Temple and Schur bounds for Mn₂Fe as a triangle

Site 1 is Fe³⁺ (s = 5/2); sites 2, 3 are Mn³⁺ (s = 2). H = Σ J Sᵢ·Sⱼ over 3 bonds (model values, cm⁻¹):
J = 18 on 1–2
J = 16 on 1–3
J = −4 on 2–3
Bound E(S), the lowest energy of total spin S, and find the ground state's spin.

Bounds are rounded outwards (lower ones down, upper ones up), and the squared elements w and the terms of Schur's sum are rounded up. Errors and differences come from the printed numbers.

With S(…) summing spins, H is H₀ = −4 S₂·S₃ + 16 S₁·S(2,3) plus V = 2 S₁·S₂. If S(2,3) has spin a, H₀ has Kambe's levels ε = −10 a(a+1) + 8 S(S+1) − 46. Also 2 S₁·S₂ ≥ −2×2×(5/2 + 1) = −14.

By Weyl, a sector's nth level is at least its nth ε − 14; ρ is this bound for n = 2. Its first Kambe state has ⟨H⟩ = η ≥ E, where each bond of V adds J × projection factors × the dot product of the groups it joins. V's squared elements w to other states follow from 6j symbols, and only nonzero ones are listed. Temple gives E ≥ η − Σw/(ρ − η) if η < ρ. The Schur complement gives E ≥ L if L < ρ and Σ w/(ε − 14 − L) ≤ η − L.

S = 3/2, 4 multiplets: a = 4 at ε = −216, 3 at −136, 2 at −76, 1 at −36.
  η = −216 + 2×(1/2)×(−25/2) = −228.5, and ρ = −150.
  To a = 3 at −136: w = 2²×135/112 < 4.822
  Temple: E ≥ −228.5 − 4.822/78.5 ≥ −228.5615.
  Schur: L = −228.5614 works, as 4.822/78.5614 ≤ 0.06138 ≤ 0.0614.

S = 5/2, 5 multiplets: a = 4 at ε = −176, 3 at −96, 2 at −36, 1 at 4, …
  η = −176 + 2×(1/2)×(−10) = −186, and ρ = −110.
  To a = 3 at −96: w = 2²×20/7 < 11.43
  Temple: E ≥ −186 − 11.43/76 ≥ −186.1504.
  Schur: L = −186.1501 works, as 11.43/76.1501 ≤ 0.1501 ≤ 0.1501.

Diagonalization certifies −228.557427 ≤ E(3/2) ≤ −228.557426. Errors from that upper end, relative to η − E ≈ −228.5 + 228.557426 = 0.057426, with Schur and Ritz keeping the lowest Kambe states exactly:
  Weyl: ≥ −230 (2512%)
  Temple: ≥ −228.5615 (7.1%)
  1 state: ≥ −228.5614 (6.9%), ≤ −228.5 (100%)
  2 states: ≥ −228.557431 (<0.01%), ≤ −228.557358 (0.12%)

For other spins Weyl gives E(1/2) ≥ −174 from a = 3, E(7/2) ≥ −134 from a = 4, E(9/2) ≥ −62 from a = 4, and no less for the rest. So S = 3/2 is lowest, by between −186.1501 + 228.557426 = 42.407326 and −186 + 228.557427 = 42.557427 cm⁻¹.